The ground-state spin of spins 1/2 on a hexagonal antiprism

All 12 sites have spin s = 1/2. H = Σ J Sᵢ·Sⱼ over 24 bonds:
J = 2 on 1–2, 1–6, 2–3, 3–4, 4–5, 5–6, 7–8, 7–12, 8–9, 9–10, 10–11, 11–12
J = 1 on 1–7, 1–8, 2–8, 2–9, 3–9, 3–10, 4–10, 4–11, 5–11, 5–12, 6–7, 6–12
Without diagonalizing, which total spin from 0 to 6 has the least energy E(S)? M is the total Sᶻ.

Bounds are rounded outwards (lower ones down, upper ones up). Differences and the percentage come from the printed bounds.

Lieb–Mattis fails on the loop 1–2–8–1, with its 3 antiferromagnetic bonds. A best collinear state turns 2, 4, 6, 7, 9, 11 down and frustrates 1–8, 2–9, 3–10, 4–11, 5–12, 6–7, for an energy −9 + 2×1.5 = −6 and |M| = 0.

S(A) sums the spins on the sites A, and a ⊗ b → c gives the sizes of two spins and of their sum. In a coupled state Sᵢ acts as gᵢS(A) (projection theorem), with g = 1 at first. Joining A to B adds the energy K times the product S(A)·S(B), where K = Σ J gᵢgⱼ over the bonds between them:
  Align S(2,6) to 1: g = 1/2.
  Align S(3,5) to 1: g = 1/2.
  Align S(8,12) to 1: g = 1/2.
  Align S(9,11) to 1: g = 1/2.
  S(3,5) with S₄, 1 ⊗ 1/2 → 1/2: product (0.75 − 2 − 0.75)/2 = −1, K = 2×2×(1/2) = 2, energy −2; g scales by (2 − 1)/0.75 = 4/3 and −1/3.
  S₁ with S(3,4,5), 1/2 ⊗ 1/2 → 1: product (2 − 0.75 − 0.75)/2 = 0.25, K = 0, energy 0; g scales by 1/2 and 1/2.
  S₇ with S(8,12), 1/2 ⊗ 1 → 1/2: product (0.75 − 0.75 − 2)/2 = −1, K = 2×2×(1/2) = 2, energy −2; g scales by (0.75 − 1)/0.75 = −1/3 and 4/3.
  S(7,8,12) with S₁₀, 1/2 ⊗ 1/2 → 1: product (2 − 0.75 − 0.75)/2 = 0.25, K = 0, energy 0; g scales by 1/2 and 1/2.
  S(1,3,4,5) with S(2,6), 1 ⊗ 1 → 0: product (0 − 2 − 2)/2 = −2, K = 2×2×(1/2)×(1/2) + 2×2×(1/3)×(1/2) = 5/3, energy −10/3.
  S(7,8,10,12) with S(9,11), 1 ⊗ 1 → 0: product (0 − 2 − 2)/2 = −2, K = 2×2×(1/3)×(1/2) + 2×2×(1/2)×(1/2) = 5/3, energy −10/3.
So min E ≤ −2×2 − 2×10/3 = −32/3, with S = 0. A matrix-product state certifies E(0) ≤ −11.314. Any sector with a lower bound above that is out.

Split H − 5.25M into solvable pieces and their symmetry images, whose minima add up to a lower bound. M′ is a piece's own M:
  1.5 S₁·S₂ − 1.5M′ is least at 1/2 ⊗ 1/2 → 0: 1.5×(−0.75) − 1.5×0 = −1.125 [12 images]
  0.25 S(1,2,8)² − 0.75M′ is least at spin 1/2: 0.25×0.75 − 0.75×(1/2) = −0.1875 [12 images]
Bonds in several pieces get their full J: 1.5 + 0.5 = 2 on 1–2; 2×0.5 = 1 on 1–7 (and bonds equivalent by symmetry). The pieces' fields total 2×1.5 + 3×0.75 = 5.25 on every site. Subtract the squares' s(s+1) terms, 6.75. The sum is −12×1.125 − 12×0.1875 − 6.75 = −22.5, so at M = S, E(S) ≥ −22.5 + 5.25S. That reaches −11.314 at S ≈ 2.13, and excludes S ≥ 3.

A moment bound minimizes ⟨H⟩ requiring only ⟨O†O⟩ ≥ 0 for spin polynomials O of a given degree (at degree 3, scalars and vectors on connected sites), and that S² acts as S(S+1) in the moments used. Optimality adds two facts about a sector's lowest state: ⟨[H, Sᵢ·Sⱼ×Sₖ]⟩ = 0, and ⟨[O, [H, O]]⟩ ≥ 0 for O = Σ c Sᵢ·Sⱼ. Certified bounds on E(S) (costs are for S = 0), with a dash where one wasn't run:
S | multiplets | degree 1 (6 moments, <0.1 s) ≥ | degree 2 (90, <0.1 s) ≥ | + optimality (90, 0.2 s) ≥ | + degree 3 (432, 0.7 s) ≥ | trial ≤
0 | 132 | −18.001 | −11.362 | −11.350 | −11.318 | −11.314
1 | 297 | −17.167 | −10.507 | −10.400 | −10.204 | −9.964
2 | 275 | −15.501 | −8.621 | – | – | –
The spins not listed are already excluded.

Degree 1 removes none; degree 2 removes S = 1 and 2. E(0) is enclosed to 0.004 (0.035% of 11.314). So the ground state has S = 0, as the collinear state suggests. The lowest level of another spin lies between −10.204 + 11.314 = 1.11 and −9.964 + 11.318 = 1.354 higher. In H − hM, no higher spin crosses before h = 1.11.

Uncertified, symmetrized ⟨Sᵢ·Sⱼ⟩ at S = 0 in the last relaxation (trial state in brackets), for one bond of each symmetry class: −0.46 (−0.46) on 1–2, −0.02 (−0.02) on 1–7.